5 spin-polarized fermions with Coulomb and harmonic forces in 3D

In the 3D continuum (ħ = 1), 5 spin-polarized fermions have H = Σ pᵢ²/2 + Σ (−1/rᵢⱼ + rᵢⱼ²/10), with 10 pairs. Bound the lowest energy E at zero total momentum.

Final and intermediate bounds are rounded outwards (lower ones down, upper ones up), with their coefficients rounded in the safe direction. Gaps come from the printed numbers.

1. Hall and Post's identity. At zero total momentum Σ pᵢ² = Σ (pᵢ − pⱼ)²/5, so H is 2/5 of a sum over pairs of h = −∇² − 5/(2r) + r²/4. All 10 pairs are odd in r.

2. A Coulomb envelope. Positive powers of r are convex in 1/r, so they lie above their tangents, and −∇² − g/r ≥ −g²/(2ℓ + 2)² at angular momentum ℓ.
Touching at r = 1.7, h ≥ −∇² + 2.1675 − 4.9565/r ≥ 2.1675 − 4.9565²/16 ≥ 0.6320 for odd pairs.
So E ≥ 4·0.6320 = 2.528.

3. Local energies. If φu > 0 and Q = r(h − ε)(φu)/φ ≥ 0, then h ≥ ε at that angular momentum, by Barta's inequality. The polynomial u is the series solution of Q = 0, cut off and rounded down.
Odd pairs are lowest at ℓ = 1.
ε = 0.93, φ = r·exp(−1.1r − 0.12r²): Q = −ru″ − (4 − 2.2r − 0.48r²)u′ + (1.9 − 0.94r − 0.528r² + 0.1924r³)u.
Then u = 1 + 0.475r gives Q ≥ 1.007r − 0.7465r² − 0.0584r³ + 0.09139r⁴ ≥ r(r − 1.877)²(0.28467 + 0.09139r), term by term.
ε = 1.015, φ = r·exp(−0.92r − 0.2r²): Q = −ru″ − (4 − 1.84r − 0.8r²)u′ + (1.18 + 0.1386r − 0.736r² + 0.09r³)u.
Then u = 1 + 0.295r + 0.1029r² gives Q ≥ 0.0005r + 0.040981r² + 0.051781r³ − 0.049185r⁴ + 0.009261r⁵ ≥ r²(r − 2.9)²(0.00452 + 0.009261r), term by term.
ε = 1.030, φ = r·exp(−0.92r − 0.2r²): Q = −ru″ − (4 − 1.84r − 0.8r²)u′ + (1.18 + 0.1236r − 0.736r² + 0.09r³)u.
Then u = 1 + 0.295r + 0.1014r² + 0.001625r³ gives Q ≥ 0.0005r + 0.000016r² + 0.058540r³ − 0.043980r⁴ + 0.00793r⁵ + 0.00014625r⁶ ≥ r³(r − 2.59)²(0.008687 + 0.00014625r), term by term.
The first polynomial gives E ≥ 4·0.93 = 3.72, and the last E ≥ 4·1.030 = 4.12.

4. A trial state. Fill the unit oscillator's orbitals, labelled by Cartesian quanta: (0,0,0) (1,0,0) (0,1,0) (0,0,1) (2,0,0) for all spins parallel. The pair distribution follows from the form factors ⟨a|e^(ik·r)|b⟩, quoted without e^(−x/2), where x = k²/2. Each mode contributes the Laguerre polynomial Lₙ(y) on the diagonal, and the squared modulus (m!/n!)y^(n−m)[Lₘ^(n−m)(y)]² between m < n quanta, with y half the square of that component of k. The squared form factors between different orbitals average to x/3 for (0,0,0)(1,0,0), (0,0,0)(0,1,0), (0,0,0)(0,0,1); x²/10 for (0,0,0)(2,0,0); x²/15 for (1,0,0)(0,1,0), (1,0,0)(0,0,1), (0,1,0)(0,0,1); 2x/3 − 0.4x² + x³/14 for (1,0,0)(2,0,0); x³/70 for (0,1,0)(2,0,0), (0,0,1)(2,0,0).
Averaged over directions, the square of the diagonal form factors' sum is 25 − 50x/3 + 62x²/15 − 17x³/35 + x⁴/36.
Exchange removes the sum of all squared moduli, 5 + 1.4x² − 3x³/35 + x⁴/36.
Halving the rest, Σ⟨e^(ik·rᵢⱼ)⟩ = (10 − 25x/3 + 41x²/30 − x³/5)e^(−x). By Fourier transformation, xʲe^(−x) adds to ⟨rˢ⟩ the Gaussian's value times (−s/2)(1 − s/2)…(j − 1 − s/2).
In Σ⟨1/rᵢⱼ⟩ the powers of x count as 1, 1/2, 3/4, 15/8 times √(2/π), which gives (10 − 25/6 + 1.025 − 3/8)·√(2/π) ≥ 5.1729.
In Σ⟨rᵢⱼ²⟩ the powers of x count as 1, −1, 0, 0 times 3, which gives (10 + 25/3)·3 = 55.
No particle can lose a quantum, so the centre of mass is in its ground state, and the relative motion has the oscillator energy 5 + 6 = 11, half of it kinetic.

5. The upper bound. Stretching that state by t gives ⟨H⟩ ≤ 11/(2t²) − 5.1729/t + 11t²/2. At t = 0.88, E ≤ 5.484.

Result: 4.12 ≤ E ≤ 5.484. Relative to the trial state's kinetic energy, (11/2)/0.88² ≈ 7.10, the gaps are 41.6% (Coulomb envelope), 24.8% (first polynomial) and 19.2% (last polynomial). The pair's numerical solution, which guided each ε, would give 4.164 (uncertified).

Second case. 5 spin-polarized fermions have H = Σ pᵢ²/2 + Σ (−1/rᵢⱼ + rᵢⱼ²/2), with 10 pairs.

1. Hall and Post's identity. At zero total momentum Σ pᵢ² = Σ (pᵢ − pⱼ)²/5, so H is 2/5 of a sum over pairs of h = −∇² − 5/(2r) + 5r²/4. All 10 pairs are odd in r.

2. A Coulomb envelope.
Touching at r = 1.2, h ≥ −∇² + 5.4 − 6.82/r ≥ 5.4 − 6.82²/16 ≥ 2.492 for odd pairs.
So E ≥ 4·2.492 ≥ 9.96.

3. Local energies.
Odd pairs are lowest at ℓ = 1.
ε = 3.37, φ = r·exp(−0.65r − 0.44r²): Q = −ru″ − (4 − 1.3r − 1.76r²)u′ + (0.1 + 0.6075r − 1.144r² + 0.4756r³)u.
Then u = 1 + 0.025r gives Q ≥ 0.6425r − 1.085r² + 0.447r³ + 0.01189r⁴ ≥ r(r − 1.160)²(0.47458 + 0.01189r), term by term.
ε = 3.44, φ = r·exp(−1.2r − 0.44r²): Q = −ru″ − (4 − 2.4r − 1.76r²)u′ + (2.3 − 0.48r − 2.112r² + 0.4756r³)u.
Then u = 1 + 0.575r + 0.222r² gives Q ≥ 0.0025r + 0.2002r² − 0.06392r³ − 0.1954r⁴ + 0.1055r⁵ ≥ r²(r − 1.4)²(0.1 + 0.1055r), term by term.
ε = 3.461, φ = r·exp(−1.4r − 0.44r²): Q = −ru″ − (4 − 2.8r − 1.76r²)u′ + (3.1 − 1.021r − 2.464r² + 0.4756r³)u.
Then u = 1 + 0.775r + 0.355r² + 0.0665r³ gives Q ≥ 0.0015r + 0.000225r² + 0.2178r³ − 0.2230r⁴ + 0.004982r⁵ + 0.03162r⁶ ≥ r³(r − 1.482)²(0.098703 + 0.03162r), term by term.
The first polynomial gives E ≥ 4·3.37 = 13.48, and the last E ≥ 4·3.461 ≥ 13.84.

4. A trial state. As in the last case.

5. The upper bound. Stretching that state by t gives ⟨H⟩ ≤ 11/(2t²) − 5.1729/t + 55t²/2. At t = 0.61, E ≤ 16.54.

Result: 13.84 ≤ E ≤ 16.54. Relative to the trial state's kinetic energy, (11/2)/0.61² ≈ 14.8, the gaps are 44.5% (Coulomb envelope), 20.7% (first polynomial) and 18.2% (last polynomial). The pair's numerical solution would give 13.91 (uncertified).